Which orbitals give the best lower bound from a few operators: 6 electrons in 5 orbitals of [Cl···H···OOH]⁻ with H1 1.32 Å from Cl and 1.67 Å from O3

The reacting complex [Cl···H···OOH]⁻, with H1 1.32 Å from Cl and 1.67 Å from O3, in a straight line. Bond lengths in Å: O3–O4 1.42. We keep 6 electrons in 5 delocalized RHF/6-31G* orbitals, named by their main parts, and freeze the other 30. Filled in the mean field: 1 = σ(H1–Cl), 2 = σ(O3–O4), 3 = p(O3). Empty: 4 = σ*(H1–Cl) − σ*(O3–O4), 5 = σ*(H1–Cl) + σ*(O3–O4).

Let a_p and b_p remove an up and a down electron from orbital p, and E_pq = a_p†a_q + b_p†b_q. Then H = Σ h_pq E_pq + ½ Σ (pq|rs) (E_pq E_rs − δ_qr E_ps) is defined by these rounded integrals, with h_pq = h_qp and (pq|rs) = (qp|rs) = (rs|pq). Any others are set to zero. That can drop small repulsion integrals, apart from their mean field, which we add to h. With that and the rounding, this H is only a model of the active space. Energies are in millihartree.
h11 = −2239, h22 = −2737, h33 = −2399, h44 = −1648, h55 = −1964, h12 = −142, h13 = 123, h14 = −109, h15 = −133, h23 = −18, h24 = 166, h25 = −229, h34 = −163, h35 = −85, h45 = 231
(11|11) = 588, (11|22) = 276, (11|33) = 295, (11|44) = 475, (11|55) = 311, (22|22) = 699, (22|33) = 494, (22|44) = 367, (22|55) = 589, (33|33) = 685, (33|44) = 392, (33|55) = 537, (44|44) = 488, (44|55) = 401, (55|55) = 582
(12|12) = 61, (13|13) = 31, (14|14) = 94, (15|15) = 36, (23|23) = 23, (24|24) = 53, (25|25) = 159, (34|34) = 50, (35|35) = 34, (45|45) = 120
(11|12) = −89, (11|13) = 48, (11|14) = 7, (11|15) = 14, (11|23) = −19, (11|24) = −20, (11|25) = 8, (11|34) = −49, (11|35) = −28, (11|45) = 112, (22|12) = 121, (22|13) = −47, (22|14) = 31, (22|23) = 10, (22|24) = 16, (22|25) = −34, (22|34) = 64, (22|35) = 40, (22|45) = −155, (33|12) = 54, (33|13) = −73, (33|14) = 11, (33|15) = 49, (33|23) = 19, (33|24) = −71, (33|25) = 132, (33|34) = 107, (33|35) = 53, (33|45) = −85, (44|12) = −32, (44|13) = −6, (44|14) = 57, (44|15) = 44, (44|23) = −11, (44|24) = −43, (44|25) = 21, (44|34) = −5, (44|35) = −13, (44|45) = 56, (55|12) = 77, (55|13) = −48, (55|14) = 33, (55|15) = 26, (55|23) = 15, (55|24) = −23, (55|25) = 36, (55|34) = 65, (55|35) = 43, (55|45) = −112
(12|13) = −27, (12|14) = 4, (12|15) = −5, (12|23) = 5, (12|24) = 11, (12|25) = −14, (12|34) = 33, (12|35) = 16, (12|45) = −78, (13|14) = −25, (13|15) = −18, (13|23) = −2, (13|24) = 16, (13|25) = −14, (13|34) = −29, (13|35) = −7, (13|45) = 30, (14|15) = 41, (14|23) = 7, (14|24) = −15, (14|25) = −32, (14|34) = −2, (14|35) = 2, (14|45) = 20, (15|23) = 2, (15|24) = −36, (15|25) = 36, (15|34) = 11, (15|45) = 15, (23|25) = 10, (23|34) = −2, (23|35) = 23, (23|45) = −5, (24|25) = −77, (24|34) = −17, (24|45) = −14, (25|34) = 33, (25|35) = 19, (34|35) = 11, (34|45) = −51, (35|45) = −23

E₀ is the lowest energy of this finite-basis H for 6 electrons with total spin 0. ⟨H⟩ is linear in the moments γ_pq = ⟨E_pq⟩ and Γ(pq|rs) = ⟨E_pq E_rs⟩ − δ_qr γ_ps, the spin-free one- and two-electron reduced density matrices (RDMs). As H is real, we can take the state to be real, with γ_pq = γ_qp and Γ(pq|rs) = Γ(rs|pq) = Γ(qp|sr). Minimizing ⟨H⟩ over all values of the moments that meet a chosen set of necessary conditions is a semidefinite program, and gives a lower bound (the variational 2-RDM method, or bootstrap).

Our operators are the excitations E_pq, the triplet excitations M_pq = √6 b_p†a_q, the singlet pairs S_pq = b_q a_p + b_p a_q, the triplet pairs T_pq = √6 a_q a_p, the hole pairs S† and T†, and c_p = √2 a_p and c†. The square roots only clear fractions. Averaging a state over all directions of its spin leaves γ and Γ unchanged, so we always do so, for trial states too. Then γ and Γ determine the averages of our operators' products. Normal ordering gives
⟨E_pq†E_rs⟩ = δ_pr γ_qs + Γ(qp|rs)
⟨M_pq†M_rs⟩ = 3δ_pr γ_qs − Γ(qp|rs) − 2Γ(qs|rp)

The N-representability conditions that we impose are:
- Sum rules, two for the number of electrons and one for the total spin: Σ γ_pp = 6, Σ_r Γ(pq|rr) = 5γ_pq and Σ_r Γ(pr|rq) = −γ_pq.
- Box bounds: 0 ≤ γ_pp ≤ 2, 0 ≤ Γ(pp|qq) ≤ 4, and any other γ is within ±1 and Γ within ±2.
- ⟨A†A⟩ ≥ 0 for each single operator A above.
- The square O†O has ⟨O†O⟩ ≥ 0 for every real combination O of the operators in a chosen basis, so that their moment matrix ⟨A†B⟩ is positive semidefinite. It has a block for each type of operator, and the constant 1 counts as type E. Complete blocks give the P (S, T), Q (S†, T†) and G (E, M) conditions.

This H is small enough to diagonalize, so we do that first. To make a trial state, we take the main kets of the exact lowest state, and optimize and round their amplitudes. This trial state, which we don't normalize, gives an upper bound. In its kets, pq creates the singlet pair a_p†b_q† + a_q†b_p†, and pp creates a_p†b_p†.
ψ = 500|11 22 33⟩ − 47|11 33 55⟩ − 27|22 33 44⟩ + 24|11 33 45⟩ − 17|11 22 44⟩ − 16|11 33 44⟩ − 14|11 22 55⟩ + 11|12 33 55⟩ − 11|22 33 45⟩ − 10|12 33 45⟩ − 10|22 33 55⟩ − 9|11 25 34⟩ − 6|11 23 44⟩ + 6|11 23 55⟩ − 5|11 22 34⟩ + 5|11 25 33⟩ − 4|12 33 44⟩ + 4|33 44 55⟩ + 3|11 44 55⟩ + 3|15 22 33⟩ − 3|15 22 34⟩ − 2|11 25 44⟩
Its energy is U ≈ −8790.297, and its correlation energy, counted from its first ket, is 42. The orbitals hold 1.99, 1.97, 1.99, 0.02 and 0.03 electrons. By the gap we mean U minus the lower bound, and by a gain or loss a rise or fall of the lower bound. We also solve with complete blocks beforehand, and use that bound and E₀ to judge our progress and decide when to stop.

We start with these operators in the basis:
Complete blocks: S, S†, T, T†
The bound is then −8826.8.

A complete block is the same condition in any orbitals, but a few operators are not, and nor are the box bounds. We add up to 13 operators in these orbitals, and then start again in localized orbitals that span the same space. To set that budget, we made a first run in each set of orbitals, not shown here. Each could go past 13 operators while its gap was still large, but had to stop once it had 25 or more. They added 13 and 13 respectively. We took the smallest number, but at least 13. At each step we look for single operators or small groups that would rule out the current minimizer, and shortlist them, mainly by cheap estimates that use ψ. We try each candidate by solving again, and keep the one that raises the bound most per operator. Those that we show or work through are picked afterwards: the winner, and a sample that favours large gains and violations. Choices are made before rounding, and ties or very near ties are broken arbitrarily. Gains, losses and computed bounds follow from the rounded gaps, so a very small gain or loss shows as zero. Moments, matrix entries, weights and other diagnostics are each rounded from unrounded values, so they can disagree in the last digits, or show as zero when small. Numbers are computed in floating point unless they are called proved. Proved bounds are rounded outwards, and the windows between them come from the printed numbers, as do percentages. By the minimizer we mean the optimal moments, taken near their analytic centre if they aren't unique.

The dual solution is a certificate: it writes ⟨H⟩ as the bound plus nonnegative terms, such as weighted squares. A term's slack is its value in ψ, so the slacks add up to the gap and show where the bound, or ψ, falls short. In a tight certificate, an operator's square can therefore have a large weight only if the operator nearly annihilates ψ. A certificate's split into squares isn't unique, so squares that we quote in different places can come from different splits. If a square averages to −v at the minimizer, forcing it up to zero should raise the bound by about kv²/2, where k is its stiffness. A new operator often gains more than that, since it allows other squares too. One extra solve gives the stiffness of every square: 1/k = gᵀ(∇²Φ)⁻¹g, where g is the gradient of that average with respect to the independent moments, and Φ = −μ Σ log det is the interior-point solver's barrier, summed over the blocks and scalar inequalities, at the central path's point with μ = gap/200.

Step 1. The gap is 36.5. We try 22 candidates, and show 12.
Slack in each block or other part of the certificate, leaving out any that rounds to zero: single operators 0.5, S 5.5, S† 12.7, T 0.8, T† 17.0.
Terms with most slack, taking at most one from each block: the square of T23† + 0.29 T13† + 0.27 T35† − 0.23 T24† + … with weight 79 has 14; the square of S24† + 0.73 S25† + 0.36 S35† + 0.32 S14† + … with weight 73 has 4.3.
(a) The minimizer has Γ(25|34) = −0.54 (−0.07 in ψ; coefficient 66 in ⟨H⟩, counting every term with this moment). For A = E25, B = E34, C = E43 and D = E52,
⟨A†A⟩ = γ55 + Γ(25|52) = 0.05
⟨A†B⟩ = Γ(25|43) = 0.00, ⟨B†B⟩ = γ44 + Γ(34|43) = 0.08
⟨A†C⟩ = Γ(25|34) = −0.54, ⟨B†C⟩ = Γ(34|34) = −0.23, ⟨C†C⟩ = γ33 + Γ(34|43) = 1.95
⟨A†D⟩ = Γ(25|25) = −0.24, ⟨B†D⟩ = Γ(25|34) = −0.54, ⟨C†D⟩ = Γ(25|43) = 0.00, ⟨D†D⟩ = γ22 + Γ(25|52) = 1.94
So O = A + 0.9B + 0.3C + 0.3D has ⟨O†O⟩ = −0.42, against 0.18 in ψ.
Adding E25, E34, E43 and E52 would give the enlarged matrix the lowest eigenvalue −0.22, whose eigenvector's square has stiffness 490, which suggests a gain of 12. They gain 18.1.
(b) The minimizer has Γ(25|34) = −0.54 (−0.07 in ψ; coefficient 66 in ⟨H⟩), γ33 = 1.94, γ55 = 0.06, Γ(25|52) = 0.00 and Γ(34|43) = 0.01. For O = E25 + 0.3 E43,
⟨O†O⟩ = [γ55 + Γ(25|52)] + 0.09[γ33 + Γ(34|43)] + 0.6Γ(25|34) = 0.060 + 0.176 − 0.324 = −0.088, against 0.16 in ψ.
Adding E25 and E43 would give eigenvalue −0.093 and stiffness 1300, so we expect 5.6. They gain 7.1.
(c) The minimizer has Γ(15|51) = −0.053 (−0.027 in ψ; coefficient 36 in ⟨H⟩) and Γ(55|55) = 0.055 (0.022 in ψ). For A = M11 and B = M55,
⟨A†A⟩ = 3γ11 − 3Γ(11|11) = 0.001
⟨A†B⟩ = −Γ(11|55) − 2Γ(15|51) = 0.010, ⟨B†B⟩ = 3γ55 − 3Γ(55|55) = 0.000
So O = A − B has ⟨O†O⟩ = −0.019, against 0.036 in ψ.
Adding M11 and M55 would give eigenvalue −0.0091 and stiffness 490, so we expect less than 0.1. They gain 0.1.
Gains from other candidates: E23 and E32 → 0.2; E24, E25, E35 and E53 → 1.8; E24, E35, E42 and E53 → 2.8; E24 and E53 → 0.9; E25, E34 and E43 → 10.8; E25, E43 and E52 → 11.4; M11 and M22 → 0.3; M14, M34, M45 and M54 → 0.4; M34, M45 and M54 → 0.1.
We keep E25, E34, E43 and E52.

Step 2. The gap is 18.43. We try 28 candidates, and show 10.
Slack by part: single operators 0.3, E 3.1, S 4.1, S† 6.3, T† 4.6.
(a) The minimizer has Γ(24|42) = −0.034 (−0.011 in ψ; coefficient 53 in ⟨H⟩) and Γ(44|44) = 0.033 (0.011 in ψ). For A = M22, B = M44 and C = M21,
⟨A†A⟩ = 3γ22 − 3Γ(22|22) = 0
⟨A†B⟩ = −Γ(22|44) − 2Γ(24|42) = 0.027, ⟨B†B⟩ = 3γ44 − 3Γ(44|44) = 0.02
⟨A†C⟩ = 3γ12 − 3Γ(12|22) = −0.035, ⟨B†C⟩ = −Γ(12|44) − 2Γ(14|42) = 0.00, ⟨C†C⟩ = 3γ11 − 2Γ(11|22) − Γ(12|21) = 0.07
So O = A − 0.5B + 0.4C has ⟨O†O⟩ = −0.039, against 0.018 in ψ.
Adding M21, M22 and M44 would give eigenvalue −0.028 and stiffness 2100, so we expect 0.82. They gain 1.54.
(b) The minimizer has Γ(15|34) = −0.23 (−0.02 in ψ; coefficient 22 in ⟨H⟩) and Γ(15|24) = 0.15 (0.04 in ψ; coefficient −72 in ⟨H⟩). For A = E24, B = E34, C = E51 and D = E52,
⟨A†A⟩ = γ44 + Γ(24|42) = 0.007
⟨A†B⟩ = Γ(24|43) = −0.002, ⟨B†B⟩ = γ44 + Γ(34|43) = 0.040
⟨A†C⟩ = Γ(15|24) = 0.15, ⟨B†C⟩ = Γ(15|34) = −0.23, ⟨C†C⟩ = γ11 + Γ(15|51) = 1.95
⟨A†D⟩ = Γ(24|25) = 0.13, ⟨B†D⟩ = Γ(25|34) = −0.19, ⟨C†D⟩ = γ12 + Γ(15|52) = 0.00, ⟨D†D⟩ = γ22 + Γ(25|52) = 1.95
So O = A − 0.9B − 0.2C − 0.1D has ⟨O†O⟩ = −0.063, against 0.065 in ψ.
Adding E24 and E51 would give eigenvalue −0.059 and stiffness 1900, so we expect 3.3. They gain 5.96, and separately they gain 1.95 and 1.89.
Gains from other candidates: the constant → 0.19; E14 → 0.05; E15 → 1.95; E15 and E42 → 5.25; E33 → 0.25; E35 → 0.81; E42 → 2.49; M21 and M22 → 0.54.
We keep E24 and E51. The new certificate has E51 in the square of E25 + 0.59 E34 − 0.52 E24 + 0.07 E51 + …, with weight 156, and its cross terms with E51 supply 12 of the coefficient 22 of Γ(15|34) in ⟨H⟩.

Step 3. The gap is 12.47. We try 26 candidates, and show 9.
Terms with most slack: the square of E25 + 0.61 E34 − 0.57 E24 + 0.16 E52 + … with weight 151 has 2.9; the square of S23† + 0.89 S11† − 0.78 S22† − 0.74 S12† + … with weight 35 has 1.3.
(a) The minimizer has Γ(24|42) = −0.025 (−0.011 in ψ; coefficient 53 in ⟨H⟩) and Γ(44|44) = 0.026 (0.011 in ψ). For A = M22, B = M44 and C = M21,
⟨A†A⟩ = 3γ22 − 3Γ(22|22) = 0
⟨A†B⟩ = −Γ(22|44) − 2Γ(24|42) = 0.017, ⟨B†B⟩ = 3γ44 − 3Γ(44|44) = 0.03
⟨A†C⟩ = 3γ12 − 3Γ(12|22) = −0.030, ⟨B†C⟩ = −Γ(12|44) − 2Γ(14|42) = 0.01, ⟨C†C⟩ = 3γ11 − 2Γ(11|22) − Γ(12|21) = 0.08
So O = A − 0.4B + 0.3C has ⟨O†O⟩ = −0.022, against 0.013 in ψ.
Adding M21, M22 and M44 would give eigenvalue −0.018 and stiffness 3000, so we expect 0.49. They gain 0.60.
(b) The minimizer has Γ(24|42) = −0.025 (−0.011 in ψ; coefficient 53 in ⟨H⟩). For A = E24, B = E52, C = E42 and D = E43,
⟨A†A⟩ = γ44 + Γ(24|42) = 0.0098
⟨A†B⟩ = Γ(24|25) = 0.117, ⟨B†B⟩ = γ22 + Γ(25|52) = 1.96
⟨A†C⟩ = Γ(24|24) = −0.103, ⟨B†C⟩ = Γ(24|52) = −0.01, ⟨C†C⟩ = γ22 + Γ(24|42) = 1.94
⟨A†D⟩ = Γ(24|34) = 0.062, ⟨B†D⟩ = Γ(25|43) = 0.02, ⟨C†D⟩ = γ23 + Γ(24|43) = −0.01, ⟨D†D⟩ = γ33 + Γ(34|43) = 1.97
So O = A − 0.06B + 0.05C − 0.03D has ⟨O†O⟩ = −0.0044, against 0.0034 in ψ.
Adding E42 would give eigenvalue −0.014 and stiffness 32000, so we expect 3.1. It gains 3.30.
Gains from other candidates: E14 → 0.41; E14 and E41 → 0.75; E21 → 0.15; E31 → 0.21; E32 → 0.27; E53 → 0.98; M21 and M22 → 0.34.
We keep E42.

Step 4. The gap is 9.17. We try 26 candidates, and show 10.
Terms with most slack: the square of T25† + 0.77 T35† − 0.59 T34† + 0.44 T13† + … with weight 28 has 1.4; the square of S11† − 0.83 S12† + 0.79 S15† + 0.59 S33† + … with weight 52 has 1.2.
add | lowest eigenvector of the enlarged matrix | eigenvalue −v | eigenvector's square in ψ | k | kv²/2 | gain
E14 | 0.7 E14 − 0.6 E25 + 0.3 E24 − 0.1 E52 + … | −0.025 | 0.010 | 1200 | 0.38 | 0.48
E14, E41 | 0.7 E14 − 0.7 E25 − 0.1 E34 − 0.1 E52 + … | −0.046 | 0.011 | 610 | 0.65 | 1.11
E14, E41, E53 | 0.7 E14 − 0.6 E25 − 0.2 E34 − 0.1 E52 + … | −0.057 | 0.018 | 530 | 0.86 | 2.07
E15 | 0.7 E15 + 0.7 E34 + 0.2 E25 + 0.1 E43 + … | −0.014 | 0.016 | 1900 | 0.19 | 0.34
E31 | 0.8 E25 − 0.6 E31 + 0.08 E52 + 0.06 E34 + … | −0.010 | 0.0033 | 3800 | 0.19 | 0.24
E33 | E34 − 0.3 E25 + 0.1 E24 + 0.03 E33 + … | −0.0040 | 0.013 | 2200 | 0.02 | 0.05
E35 | 0.7 E35 + 0.5 E34 − 0.5 E24 + 0.1 E25 + … | −0.0085 | 0.0059 | 2900 | 0.10 | 0.28
E41 | E25 + 0.2 E34 + 0.1 E24 − 0.08 E41 + … | −0.014 | 0.010 | 3100 | 0.30 | 0.84
E53 | 0.8 E25 + 0.5 E34 − 0.4 E24 + 0.05 E53 + … | −0.0044 | 0.0044 | 40000 | 0.39 | 0.85
M21, M22 | 0.9 M22 + 0.4 M21 | −0.0042 | 0.010 | 3100 | 0.03 | 0.05
We keep E53.

In tables, O combines the new operators, and perhaps some already in the basis, so that its square has a negative average at the minimizer.

Steps 5 to 9, showing only what we keep:
step | gap | add | O | ⟨O†O⟩ | in ψ | gain
5 | 8.32 | E41 | E25 − 0.1 E41 + 0.1 E52 − 0.05 E42 | −0.0061 | 0.017 | 0.80
6 | 7.52 | E15 | E34 + 0.9 E15 + 0.1 E43 + 0.1 E51 + 0.06 E52 | −0.013 | 0.019 | 0.64
7 | 6.88 | E14 | E14 − 0.7 E25 + 0.1 E41 − 0.1 E52 | −0.022 | 0.0058 | 1.56
8 | 5.32 | E11 | E25 − 0.8 E24 + 0.14 E52 − 0.1 E42 − 0.06 E11 + 0.06 E43 | −0.0079 | 0.017 | 1.25
9 | 4.07 | E33 | E24 + 0.24 E11 − 0.23 E33 − 0.05 E52 + 0.04 E42 − 0.02 E43 | −0.00065 | 0.0040 | 0.31

With 13 operators added, the bound is −8794.06 and the gap is 3.76.

The sum-of-squares certificate for the conditions that we chose, rounded to rational numbers and verified in exact arithmetic, proves E₀ ≥ −8794.06. These are some of its main squares:
weight | operator | slack
344 | E25 − 0.44 E24 + 0.24 E15 − 0.22 E14 + … | 0.28
188 | T25† − 0.57 T24† + 0.35 T15† − 0.04 T13† + … | 0.07
52 | S55 + 0.76 S44 − 0.38 S34 + 0.19 S14 + … | 0.27
Since E25 takes an electron from the nearly empty orbital 5, it nearly annihilates ψ, and its square averages to only 0.027 there.
Since T25† puts an electron into the nearly full σ(O3–O4), it nearly annihilates ψ, and its square averages to only 0.023 there.

With the trial state, we have proved −8794.06 ≤ E₀ ≤ −8790.29, a window of 3.77, or 9.0% of ψ's correlation energy. Our earlier diagonalization gave E₀ ≈ −8790.61, so the lower bound is off by 3.45 and the upper by 0.32.

Now take localized orbitals. In terms of the first set of orbitals χ, they are:
1 = σ(H1–Cl) ≈ 0.95χ1 − 0.24χ2 + 0.19χ3
2 = σ(O3–O4) ≈ 0.24χ1 + 0.97χ2
3 = p(O3) ≈ −0.18χ1 + 0.05χ2 + 0.98χ3
4 = σ*(H1–Cl) ≈ 0.89χ4 + 0.45χ5
5 = σ*(O3–O4) ≈ −0.45χ4 + 0.89χ5
The integrals are rounded afresh, so E₀ may change a little:
h11 = −2163, h22 = −2776, h33 = −2438, h44 = −1526, h55 = −2087, h12 = −5, h13 = 77, h14 = −197, h15 = −2, h23 = 11, h24 = 4, h25 = −288, h34 = −149, h35 = −3, h45 = 10
(11|11) = 659, (11|22) = 206, (11|33) = 257, (11|44) = 548, (11|55) = 212, (22|22) = 767, (22|33) = 518, (22|44) = 267, (22|55) = 700, (33|33) = 713, (33|44) = 356, (33|55) = 587, (44|44) = 577, (44|55) = 287, (55|55) = 722
(13|13) = 7, (14|14) = 122, (23|23) = 23, (24|24) = 3, (25|25) = 213, (34|34) = 57, (35|35) = 29, (45|45) = 5
(11|12) = −6, (11|13) = −10, (11|14) = −9, (11|15) = 5, (11|23) = −4, (11|24) = −11, (11|25) = 20, (11|34) = −70, (11|35) = −3, (22|12) = 7, (22|13) = 3, (22|14) = 42, (22|15) = −3, (22|23) = −3, (22|24) = 6, (22|25) = −45, (22|34) = 78, (22|35) = 6, (22|45) = −3, (33|13) = 3, (33|14) = 66, (33|24) = 4, (33|25) = 158, (33|34) = 113, (33|45) = 9, (44|12) = −7, (44|13) = −26, (44|14) = 81, (44|15) = 4, (44|23) = −6, (44|24) = −12, (44|25) = 47, (44|34) = −54, (44|35) = −5, (44|45) = 3, (55|12) = 5, (55|13) = 6, (55|14) = 46, (55|15) = −2, (55|23) = −3, (55|24) = 7, (55|25) = 36, (55|34) = 98, (55|35) = 4, (55|45) = 3
(12|14) = −3, (12|25) = −2, (12|34) = 2, (13|14) = −25, (13|24) = 2, (13|25) = 4, (13|34) = 11, (14|24) = −3, (14|25) = 11, (14|34) = −10, (14|45) = 2, (15|25) = 2, (23|24) = 7, (23|25) = 3, (23|35) = 23, (23|45) = 7, (24|25) = −2, (24|34) = 4, (24|35) = 7, (24|45) = 3, (25|34) = 41, (25|35) = −2, (25|45) = 5, (34|45) = 2, (35|45) = 9

As before, we first diagonalize H, solve with complete blocks, and make a trial state:
ψ = 200|11 22 33⟩ − 26|11 33 55⟩ − 14|22 33 44⟩ − 7|11 22 44⟩ − 6|11 22 55⟩ − 5|11 25 34⟩ − 2|11 22 34⟩ − 2|11 24 35⟩ + 2|11 25 33⟩ + 2|33 44 55⟩ − |11 25 44⟩ + |11 44 55⟩ − |13 22 44⟩ + |14 22 33⟩ − |14 25 33⟩
Its energy is U ≈ −8793.189, and its correlation energy, counted from its first ket, is 42. The orbitals hold 1.99, 1.96, 1.99, 0.01 and 0.04 electrons, each rounded separately.

With the same starting basis, the bound is −8829.8.

Steps 1 to 3, showing only what we keep:
step | gap | add | O | ⟨O†O⟩ | in ψ | gain
1 | 36.6 | E25, E43, E52 | E25 + 0.3 E43 + 0.2 E52 | −0.18 | 0.15 | 20.5
2 | 16.05 | E34 | E34 + 0.9 E25 + 0.2 E52 | −0.066 | 0.014 | 5.51
3 | 10.54 | E41 | E25 + 0.2 E41 + 0.1 E52 | −0.054 | 0.077 | 5.22

Step 4. The gap is 5.32. We try 25 candidates, and show 7.
Slack by part: single operators 0.2, E 0.8, S 0.9, S† 1.9, T† 1.5.
Terms with most slack: the square of T35† − 0.44 T23† + 0.42 T24† − 0.28 T25† + … with weight 54 has 0.9; the square of E25 + 0.2 E34 + 0.14 E52 + 0.06 E43 + … with weight 388 has 0.8; the square of S44 − 0.54 S34 + 0.11 S14 + 0.08 S11 + … with weight 142 has 0.8.
(a) The minimizer has Γ(11|25) = 0.16 (0.04 in ψ; coefficient 40 in ⟨H⟩) and Γ(25|43) = 0.019 (0.012 in ψ; coefficient 82 in ⟨H⟩). For A = E25, B = E34, C = E52 and D = E11,
⟨A†A⟩ = γ55 + Γ(25|52) = 0.0421
⟨A†B⟩ = Γ(25|43) = 0.0186, ⟨B†B⟩ = γ44 + Γ(34|43) = 0.012
⟨A†C⟩ = Γ(25|25) = −0.262, ⟨B†C⟩ = Γ(25|34) = −0.103, ⟨C†C⟩ = γ22 + Γ(25|52) = 1.96
⟨A†D⟩ = Γ(11|25) = 0.162, ⟨B†D⟩ = Γ(11|34) = −0.076, ⟨C†D⟩ = Γ(11|25) = 0.16, ⟨D†D⟩ = γ11 + Γ(11|11) = 3.98
So O = A − 0.7B + 0.1C − 0.06D has ⟨O†O⟩ = −0.010, against 0.0086 in ψ.
Adding E11 would give eigenvalue −0.0093 and stiffness 23000, so we expect 1.0. It gains 1.04.
(b) The minimizer has Γ(25|43) = 0.0186 (0.012 in ψ; coefficient 82 in ⟨H⟩), γ25 = 0.077 (0.02 in ψ; coefficient −576 in ⟨H⟩), γ34 = −0.039 (−0.019 in ψ; coefficient −298 in ⟨H⟩), γ44 = 0.0205, γ55 = 0.0408, Γ(25|52) = 0.0013 and Γ(34|43) = −0.0085. For O = E34 − 0.6 E25 + 0.1,
⟨O†O⟩ = [γ44 + Γ(34|43)] + 0.36[γ55 + Γ(25|52)] + 0.01 − 1.2Γ(25|43) + 0.2γ34 − 0.12γ25 = 0.0120 + 0.0152 + 0.0100 − 0.0223 − 0.0078 − 0.0092 = −0.0021, against 0.0086 in ψ.
Adding the constant would give eigenvalue −0.0086 and stiffness 25000, so we expect 0.92. It gains 0.99.
Gains from other candidates: E14 → 0.48; E22 → 1.02; E33 → 0.95; E35 → 0.02; M22, M44 and M52 → 0.22.
We keep E11, which counts the electrons in σ(H1–Cl).

Step 5. The gap is 4.28. We try 25 candidates, and show 7.
add | eigenvector | −v | in ψ | k | kv²/2 | gain
E14 | 0.7 E14 + 0.7 E25 + 0.1 E52 + 0.07 E41 + … | −0.035 | 0.0008 | 1300 | 0.80 | 0.60
E15 | 0.8 E25 + 0.6 E15 + 0.3 E34 + 0.1 E52 + … | −0.0054 | 0.0019 | 1600 | 0.02 | 0.04
E24 | 0.7 E24 − 0.7 E25 + 0.2 E34 − 0.08 E52 + … | −0.0030 | 0.00088 | 5600 | 0.03 | 0.03
E54 | 0.9 E34 + 0.3 E25 + 0.3 E54 + 0.08 E52 + … | −0.0012 | 0.0030 | 11000 | 0.01 | 0.04
M22, M33, M44 | 0.7 M44 − 0.7 M22 − 0.3 M33 | −0.011 | 0.0057 | 2600 | 0.16 | 0.16
M22, M44 | 0.8 M44 − 0.6 M22 | −0.010 | 0.0049 | 2800 | 0.14 | 0.13
M34, M44 | 0.9 M44 + 0.4 M34 | −0.0067 | 0.0044 | 4300 | 0.10 | 0.16
We keep E14, which moves an electron from σ*(H1–Cl) to σ(H1–Cl). To see why E14 and E41 go together, note that E14|22 33 44⟩ = E41|11 22 33⟩. These kets have amplitudes −14 and 200 in ψ, so they cancel in E14 + 0.07 E41. Its square averages to 0.00036 in ψ, against 0.010 for E14 alone. The new certificate has E14 in the square of E14 + 0.08 E41 − 0.06 E34 + 0.04 E25 + …, with weight 187, and its cross terms with E14 supply 29 of the coefficient 122 of Γ(14|14) in ⟨H⟩.

Step 6. The gap is 3.68. We try 25 candidates, and show 8.
(a) The minimizer has Γ(11|25) = 0.047 (0.036 in ψ; coefficient 40 in ⟨H⟩). For A = E25, B = E11, C = E33 and D = E52,
⟨A†A⟩ = γ55 + Γ(25|52) = 0.0382
⟨A†B⟩ = Γ(11|25) = 0.0469, ⟨B†B⟩ = γ11 + Γ(11|11) = 3.9747
⟨A†C⟩ = Γ(25|33) = 0.0345, ⟨B†C⟩ = Γ(11|33) = 3.9590, ⟨C†C⟩ = γ33 + Γ(33|33) = 3.9725
⟨A†D⟩ = Γ(25|25) = −0.2521, ⟨B†D⟩ = Γ(11|25) = 0.0469, ⟨C†D⟩ = Γ(25|33) = 0.0345, ⟨D†D⟩ = γ22 + Γ(25|52) = 1.963
So O = A − 0.46B + 0.45C + 0.13D has ⟨O†O⟩ = −0.0014, against 0.0082 in ψ.
Adding E33 would give eigenvalue −0.0043 and stiffness 32000, so we expect 0.30. It gains 0.37.
(b) The minimizer has Γ(44|44) = 0.020 (0.012 in ψ) and Γ(24|42) = −0.020 (−0.014 in ψ; coefficient 3 in ⟨H⟩). For A = M44 and B = M22,
⟨A†A⟩ = 3γ44 − 3Γ(44|44) = 0
⟨A†B⟩ = −Γ(22|44) − 2Γ(24|42) = 0.015, ⟨B†B⟩ = 3γ22 − 3Γ(22|22) = 0.006
So O = A − 0.8B has ⟨O†O⟩ = −0.020, against 0.0080 in ψ.
Adding M22 and M44 would give eigenvalue −0.013 and stiffness 2200, so we expect 0.19. They gain 0.16.
Gains from other candidates: E15 → 0.03; E22 → 0.22; E23 → 0.01; E24, E33 and E35 → 0.42; E35 and E53 → 0.07; E55 → 0.05.
We keep E33, which counts the electrons in p(O3). The new certificate has E33 in the square of E25 + 0.54 E14 + 0.43 E34 + 0.12 E33 + 0.05 E41 + …, with weight 164, and its cross terms with E33 supply 23 of the coefficient 132 of Γ(14|33) in ⟨H⟩.

Step 7. The gap is 3.31. We try 24 candidates, and show 10.
Slack by part: single operators 0.17, E 0.48, S 0.78, S† 1.01, T† 0.87.
Terms with most slack: the square of S44 − 0.51 S34 + 0.12 S14 + 0.07 S11 + … with weight 149 has 0.6; the square of T35† − 0.66 T23† − 0.6 T25† + 0.35 T24† + … with weight 44 has 0.40; the square of E25 + 0.24 E34 + 0.14 E52 − 0.06 E11 + … with weight 414 has 0.34.
(a) The minimizer has Γ(14|22) = 0.035 (0.018 in ψ; coefficient 84 in ⟨H⟩). For A = E14, B = E22, C = E33 and D = E41,
⟨A†A⟩ = γ44 + Γ(14|41) = 0.0119
⟨A†B⟩ = Γ(14|22) = 0.0345, ⟨B†B⟩ = γ22 + Γ(22|22) = 3.926
⟨A†C⟩ = Γ(14|33) = 0.0185, ⟨B†C⟩ = Γ(22|33) = 3.912, ⟨C†C⟩ = γ33 + Γ(33|33) = 3.974
⟨A†D⟩ = Γ(14|14) = −0.148, ⟨B†D⟩ = Γ(14|22) = 0.035, ⟨C†D⟩ = Γ(14|33) = 0.019, ⟨D†D⟩ = γ11 + Γ(14|41) = 1.98
So O = A − 0.22B + 0.2C + 0.08D has ⟨O†O⟩ = −0.0028, against 0.0044 in ψ.
Adding E22 would give eigenvalue −0.0046 and stiffness 5700, so we expect 0.06. It gains 0.16.
(b) The minimizer has Γ(15|34) = −0.12 (0.00 in ψ; coefficient 0 in ⟨H⟩). For A = E15, B = E34 and C = E43,
⟨A†A⟩ = γ55 + Γ(15|51) = 0.0116
⟨A†B⟩ = Γ(15|43) = −0.0011, ⟨B†B⟩ = γ44 + Γ(34|43) = 0.0132
⟨A†C⟩ = Γ(15|34) = −0.115, ⟨B†C⟩ = Γ(34|34) = −0.106, ⟨C†C⟩ = γ33 + Γ(34|43) = 1.98
So O = A + 0.8B + 0.1C has ⟨O†O⟩ = −0.0019, against 0.013 in ψ.
Adding E15 would give eigenvalue −0.0081 and stiffness 460, so we expect 0.02. It gains 0.04.
Gains from other candidates: E23 → 0.01; E24 → 0.03; E35 → 0.02; E35 and E53 → 0.05; E44 → 0.05; E53 → 0.05; M22, M34 and M44 → 0.27; M22 and M44 → 0.18.
We keep E22, which counts the electrons in σ(O3–O4).

Step 8. The gap is 3.15. We try 23 candidates, and show 9.
add | eigenvector | −v | in ψ | k | kv²/2 | gain
E13 | 0.7 E14 + 0.5 E25 + 0.4 E13 − 0.08 E34 + … | −0.0011 | 0.0020 | 17000 | 0.01 | 0.06
E15 | 0.6 E25 + 0.6 E15 + 0.5 E34 + 0.1 E33 + … | −0.0075 | 0.0044 | 530 | 0.01 | 0.04
E24 | 0.7 E24 + 0.5 E34 − 0.4 E14 − 0.2 E25 + … | −0.0059 | 0.00079 | 2500 | 0.04 | 0.03
E35 | 0.7 E35 − 0.7 E14 − 0.1 E25 − 0.08 E41 + … | −0.0071 | 0.0036 | 550 | 0.01 | 0.02
E51 | E34 + 0.06 E33 − 0.06 E11 + 0.05 E51 + … | −0.0057 | 0.0074 | 460 | 0.01 | 0.01
E54 | 0.8 E14 + 0.4 E54 − 0.3 E34 + 0.1 E25 + … | −0.0030 | 0.0032 | 2500 | 0.01 | 0.04
E55 | 0.8 E34 − 0.5 E14 + 0.1 E55 + 0.1 E22 + … | −0.00064 | 0.0015 | 120000 | 0.02 | 0.05
M22, M33, M34, M44 | 0.7 M44 − 0.6 M22 − 0.4 M33 + 0.2 M34 | −0.013 | 0.0050 | 3300 | 0.28 | 0.39
M22, M44 | 0.8 M44 − 0.6 M22 | −0.0087 | 0.0049 | 3900 | 0.15 | 0.18
We keep M22, M33, M34 and M44. The new certificate has M34 in the square of M44 + 0.41 M34 − 0.35 M22 − 0.16 M33, with weight 26, and its cross terms with M34 supply −65 of the coefficient −108 of Γ(34|44) in ⟨H⟩.

With 13 operators added, the bound is −8795.947 and the gap is 2.758.

The sum-of-squares certificate for the conditions that we chose, rounded to rational numbers and verified in exact arithmetic, proves E₀ ≥ −8795.947. These are some of its main squares:
weight | operator | slack
445 | E25 + 0.14 E34 + 0.14 E52 + 0.09 E33 + … | 0.33
121 | S22† − 0.27 S25† + 0.13 S55† + 0.05 S12† + … | 0.08
59 | S55 + 0.13 S22 + 0.07 S34 − 0.05 S25 + … | 0.10
Note that E25|11 33 55⟩ = E52|11 22 33⟩. These kets have amplitudes −26 and 200 in ψ, so they cancel in E25 + 0.13 E52. Its square averages to 0.0039 in ψ, against 0.037 for E25 alone.

With the trial state, we have proved −8795.947 ≤ E₀ ≤ −8793.188, a window of 2.759, or 6.6% of ψ's correlation energy. Our earlier diagonalization gave E₀ ≈ −8793.417, so the lower bound is off by 2.530 and the upper by 0.229.

Each set of orbitals has its own trial state, and complete blocks would leave them gaps of 1.781 and 1.635. So to compare them, we give how far each gap is above that:
operators added, at most | delocalized orbitals | localized orbitals
0 | 34.7 | 35.0
3 | 34.7 | 14.41
5 | 16.65 | 3.68
8 | 6.54 | 1.67
10 | 5.10 | 1.51
13 | 1.98 | 1.123